Josephson array at offset charge 1/3 on the chain: moment bootstrap

On the infinite chain, each site has a phase θ and an integer charge n = −i∂/∂θ. A site has 2 neighbours. With ν = n − 1/3 and θ_ij = θ_i − θ_j,
H = ½ Σ ν_i² − ¼ Σ_⟨ij⟩ cos θ_ij.
Bound the ground-state energy per site, e.

Bounds and proved ranges are rounded outwards (lower ends down, upper ends up). Gaps come from the rounded bounds.

A first lower bound is an uncertainty relation. Let C + iS = ¼ Σ_j exp i(θ − θ_j) around a site, so that C² + S² ≤ 1/4. For A = ν − i(3/4)S, A†A ≥ 0 reads ν² ≥ ¾C − (9/16)S². A site's energy is at least ½ν² − ½C ≥ (9/32)C² − (1/8)C − 9/128, so e ≥ −97/1152. Using instead ν² ≥ 1/9 and C ≤ 1/2 gives −7/36.

Trial states give the upper bounds 0.0351 from a mean-field product with ⟨n⟩ = 0.22 and |⟨exp iθ⟩| = 0.55; 0.0226 from a product of clusters of 4 sites; 0.0212, 0.0169, 0.0165 and 0.0165 from matrix-product states of bond dimension 2, 4, 8 and 12.

The bootstrap works with the moments of a large periodic lattice's ground state, which stays a ground state when averaged over the space group, complex conjugation and the global phase. Let 1 be a neighbour of site 0, with a prime for another such neighbour, and average over the choices. Products are Weyl-ordered. Then
e = ½⟨ν²⟩ − ¼⟨cos(θ₀ − θ₁)⟩.
Minimizing this under constraints that the ground state obeys gives a lower bound. For any operators O, the matrix ⟨O†O′⟩ is positive (positivity), and ⟨[H, O]⟩ = 0 (stationarity). As no O can lower the energy, the matrix G(O, O′) = ½⟨O†[H, O′] + O′†[H, O]⟩ is positive too (stability). For example,
⟨[H, ν₀ exp i(θ₀ − θ₁)]⟩ = −1/8 − (1/8)⟨cos(θ₁ − θ₁′)⟩ − ⟨ν₀ν₁ cos(θ₀ − θ₁)⟩ + ⟨ν₀² cos(θ₀ − θ₁)⟩ + (1/8)⟨cos(2θ₀ − 2θ₁)⟩ + (1/8)⟨cos(2θ₀ − θ₁ − θ₁′)⟩ = 0
G(exp(iθ), exp(iθ)) = 1/2 + ⟨ν⟩
G(exp(−iθ), exp(−iθ)) = 1/2 − ⟨ν⟩
G(exp i(θ₀ − θ₁), exp i(θ₀ − θ₁)) = 1

The first rung is positivity for the operators 1, ν₀, and ν_j and exp ±iθ_0j for the 2 neighbours j of site 0. Later rungs add stationarity and stability, which grow with the moments in use, and these groups of operators (not counting any that the first rung has):
phases (15 operators): exp iθ within seven steps
far (24 operators): ν and exp iθ_ij on bonds with an end within four steps
two-step (6 operators): exp iθ_ik for two-step paths ijk that contain site 0
doubles (18 operators): exp 2iθ_ij on bonds with an end within two steps, and exp ±i(θ_ji + θ_jk) for paths ijk that contain site 0
kicks (76 operators): exp iθ_i times 1, ν_i, ν_j or exp iθ_ij, and adjoints, on the same bonds
currents (24 operators): ν_i exp ±iθ_ij there
integers: ⟨O†N(N − 1)O′⟩ is positive for phase factors O, as N = n₀ or n₀ + n_j is a whole number
Each dual certificate is checked in interval arithmetic. Its residual is controlled by a priori bounds from ⟨ν²⟩ ≤ 0.62, which holds because e is at most the energy of n = 0.

Each row keeps the earlier constraints. Where there was a choice, the first column shows the gap that each candidate would leave, and the best was taken. Gaps to 0.0165 are relative to the best trial state's gain over the state n = 0, which is 1/18 − 0.0165 ≈ 0.0391.
gap if added | added | moments | largest matrix | e ≥ | gap | seconds (other candidates excluded)
– | first rung | 10 | 8 | −0.0703 | 222% | 0.01
phases 222%, far 201%, two-step 198%, doubles 166%, kicks 141%, currents 150%, integers 155%, stationarity 222%, stability 222% | kicks | 113 | 38 | −0.0388 | 141% | 0.04
phases 141%, far 141%, two-step 141%, doubles 141%, currents 141%, integers 46%, stationarity 139%, stability 141% | integers | 154 | 38 | −0.0015 | 46% | 0.07
phases 46%, far 46%, two-step 45%, doubles 46%, currents 42%, stationarity 40%, stability 46% | stationarity | 154 | 38 | 0.0009 | 40% | 0.09
phases 40%, far 39%, two-step 39%, doubles 40%, currents 35%, stability 40% | currents | 191 | 38 | 0.0029 | 35% | 0.1
phases 35%, far 32%, two-step 34%, doubles 35%, stability 35% | far | 300 | 56 | 0.0039 | 32% | 0.2
phases 32%, two-step 31%, doubles 30%, stability 32% | doubles | 375 | 74 | 0.0046 | 30% | 0.2
phases 30%, two-step 29%, stability 30% | two-step | 481 | 80 | 0.0050 | 29% | 0.3
phases 29%, stability 29% | phases | 509 | 80 | 0.0050 | 29% | 0.4
– | stability | 678 | 80 | 0.0050 | 29% | 0.6
The last rung has 38 stationarity equations. Its gap is 128% without integers, 38% without currents, 37% without stationarity, 33% without far, 31% without doubles, 30% without two-step, 30% without kicks and still 29% without phases or without stability.

Some optimal moments of the first and last rungs follow. They are uncertified, and quantities at an optimum use their unrounded values. Extremizing a moment on the last rung, with the energy held below the best trial state's, proves a range for it. A dash marks a first-rung moment that isn't in e.
moment | first rung | last rung | proved range
⟨ν⟩ | – | −0.11 | −0.30 to 0.09
⟨ν²⟩ | 0.09 | 0.23 | 0.17 to 0.29
⟨cos(θ₀ − θ₁)⟩ | 0.46 | 0.43 | 0.27 to 0.50
⟨ν₀ν₁⟩ | – | −0.05 | −0.15 to 0.07
⟨cos(2θ₀ − 2θ₁)⟩ | – | 0.028 | −0.016 to 0.084
The mean charge ⟨n⟩ = ⟨ν⟩ + 1/3 is strictly between 0 and 1, which excludes a Mott insulator of integer filling. In all, 0.0050 ≤ e ≤ 0.0165.

With kicks, integers, stationarity, currents and far added, at other Josephson couplings:
factor | e ≥ | trial state's e | ⟨ν⟩
1/4 | 0.053553 | 0.053605 | −0.3335 to −0.3323
1/2 | 0.04688 | 0.04779 | −0.335 to −0.285
2 | −0.128 | −0.103 | −0.28 to 0.21
4 | −0.444 | −0.399 | −0.30 to 0.30